Bounds on the lowest ²A₁ level of three electrons on charges 3/2, 1/2, 1/2 and 1/2 (60° rhombus, R = 2.5 bohr)

Three electrons move in the continuum around fixed point charges: X(1), X(2), X(3) and X(4) go round a rhombus of side R, whose angle at X(1) is 60°, where R = 2.5. In atomic units Ĥ = h₁ + h₂ + h₃ + 1/r₁₂ + 1/r₁₃ + 1/r₂₃, with h = −∇²/2 − (3/2)/r_X(1) − (1/2)/r_X(2) − (1/2)/r_X(3) − (1/2)/r_X(4). Energies omit the Coulomb energy among the centres, 3·(1/4)/2.5 + 2·(3/4)/2.5 + (3/4)/4.33 ≈ 1.073. The point group is C2v, with X(1) at (0, 0, 1.44), X(2) at (0, 1.25, −0.72), X(3) at (0, 0, −2.89) and X(4) at (0, −1.25, −0.72). In the sector ²A₁ (totally symmetric), the levels are E₀ ≤ E₁ ≤ …, with each multiplet counted once. Enclose E₀.

Bounds are rounded outwards (lower ones and ρ down, upper ones up). Percentage gaps come from the printed numbers.

The states of h below −0.217 are counted by the eigenvalues above 1 of its Birman–Schwinger kernel. Expanding that in 1540 Sturmians, with a bound on the rest, shows that eigenvalue number 30 is at most 0.966, so there are only 29: 12×a₁ + 7×b₂ + 7×b₁ + 3×a₂. Gaussian orbitals |i⟩ approximate those, and 5×a₁ + 2×b₂ + 2×b₁ + a₂ more allow for correlation. Bounds on their residuals prove h ≥ Σ eᵢ|i⟩⟨i| − 0.217(1 − P), where P projects on all 39. These are the main ones used below, with their radius about the centre of charge, their mean inverse distance from each kind of centre (which shows where they sit) and their e:

orbital | √⟨r²⟩ | ⟨1/r_X(1)⟩ | ⟨1/r_X(2)⟩ | ⟨1/r_X(3)⟩ | e
1a₁ | 1.74 | 1.47 | 0.43 | 0.24 | −1.6547
2a₁ | 2.23 | 0.48 | 0.61 | 0.48 | −1.0192
1b₂ | 2.62 | 0.42 | 0.52 | 0.29 | −0.8029
1b₁ | 2.88 | 0.44 | 0.36 | 0.26 | −0.7178
3a₁ | 3.6 | 0.36 | 0.37 | 0.54 | −0.6292
4a₁ | 3.9 | 0.43 | 0.28 | 0.26 | −0.5977
5a₁ | 5.0 | 0.27 | 0.27 | 0.24 | −0.4491
1a₂ | 4.5 | 0.26 | 0.27 | 0.21 | −0.4274

Without repulsion a configuration has its bare energy, the sum of its e. Bazley's projection restores part of the repulsion: by Cauchy–Schwarz, 1/r₁₂ is at least the operator that is (Q r₁₂ Q)⁻¹ on a set Q of orbital pairs and 0 elsewhere. One use of it is to split Ĥ into pairs, as half the sum of hᵢ + hⱼ + 2/rᵢⱼ. Each term is then above −2.042 (³A₁) as a triplet and −2.112 (¹A₁) as a singlet. That gives (3/4)(−2.042 − 2.112) ≥ −3.116 for doublets, which have on average 3/2 pairs of each kind. With the three projected repulsions kept together, a state with an electron outside P is only known to lie above the other two electrons' bound plus that electron's −0.217. That is a ceiling on the bounds, at −2.591 − 0.217 = −2.808 for doublets. With all pairs in Q, the sectors with the lowest bounds are:

sector | lowest configuration | bare | configurations | E₀ ≥
²A₁ | (1a₁)² 2a₁ | −1.6547 − 1.6547 − 1.0192 = −4.3286 | 5306 | −2.937
²B₂ | (1a₁)² 1b₂ | −1.6547 − 1.6547 − 0.8029 = −4.1123 | 4938 | ceiling
²B₁ | (1a₁)² 1b₁ | −1.6547 − 1.6547 − 0.7178 = −4.0272 | 4938 | ceiling
²A₂ | (1a₁)² 1a₂ | −1.6547 − 1.6547 − 0.4274 = −3.7368 | 4578 | ceiling

The next bare energies in ²A₁ are (1a₁)² 3a₁ at −3.9386, (1a₁)² 4a₁ at −3.9071 and (1a₁)² 5a₁ at −3.7585. With Q limited to pairs of the lowest orbitals (29 s in all), the ceiling and the first two levels' bounds are:

orbitals | ²A₁ ceiling | E₀ ≥ | E₁ ≥
2 | −2.860 | −3.272 | −3.261
3 | −2.859 | −3.271 | −3.239
4 | −2.857 | −3.269 | −3.238
6 | −2.846 | −3.079 | −3.061
9 | −2.845 | −3.059 | −2.984
13 | −2.843 | −2.983 | −2.952
29 | −2.839 | −2.977 | ceiling
34 | −2.824 | −2.958 | ceiling
39 | −2.808 | −2.937 | ceiling

For a normalized ψ of K symmetrized correlated Gaussians, λ = ⟨Ĥ⟩ is an upper bound and r = (Ĥ − λ)ψ is the residual. If λ < ρ ≤ E₁, then (Ĥ − E₀)(Ĥ − ρ) ≥ 0, which gives Temple's E₀ ≥ λ − ‖r‖²/(ρ − λ). Even with half its kinetic energy, h is certified to stay above −3.1. So with T the electrons' kinetic energy and any s > 0, Ĥ + c ≥ (T + s)/2 for c = 9.3 + s/2. Dividing the product by Ĥ + c discounts the residual's short wavelengths, and gives the weighted bound E₀ ≥ λ − μ(ρ + c)/(ρ − λ) for a certified μ ≥ 2⟨r|(T + s)⁻¹|r⟩. Both norms are rounded up far enough to cover the rounding of λ.

²A₁ has ρ = −2.808, s = 2 and c = 10.3:

K | λ | ‖r‖² | μ | Temple's bound | weighted bound | seconds
4 | −2.840 | 1.45 | 0.0611 | −48.2 | −17.146 | 0.2
8 | −2.869 | 1.13 | 0.0350 | −21.4 | −7.168 | 0.6
16 | −2.884 | 0.729 | 0.0168 | −12.48 | −4.541 | 1.5
32 | −2.891 | 0.508 | 0.00607 | −9.02 | −3.439 | 4.4
64 | −2.893 | 0.274 | 0.00205 | −6.12 | −3.074 | 16
128 | −2.8946 | 0.158 | 0.000588 | −4.72 | −2.9455 | 62
256 | −2.8948 | 0.0946 | 0.000137 | −3.99 | −2.9067 | 270

In the last row ρ − λ = 0.0868, so the weighted bound subtracts 0.000137·7.492/0.0868 ≤ 0.0119.

Here are the lower bounds together. In brackets is each one's gap to the best upper bound, relative to the ionization energy (the ion's ground energy, from a separate trial function, less this level's upper bound: −2.561 + 2.894 = 0.333 for ²A₁).

method | ²A₁
bare | −4.3286 (431%)
pairs | −3.116 (66%)
Bazley, 39 orbitals | −2.937 (13%)
Temple | −3.99 (329%)
weighted | −2.9067 (3.6%)
E₀ ∈ | [−2.9067, −2.8948]

The lowest doublet is ²A₁, as the same methods give at least −2.808 in every other sector. The last trial functions have these means, which are not bounds (Σ runs over the electrons or their pairs, and equivalent centres are averaged):

state | kinetic energy | r₁₂ | Σ1/rᵢⱼ | Σ1/r_X(1) | Σ1/r_X(2) | Σ1/r_X(3)
²A₁ | 1.774 | 3.52 | 1.181 | 2.653 | 1.312 | 1.117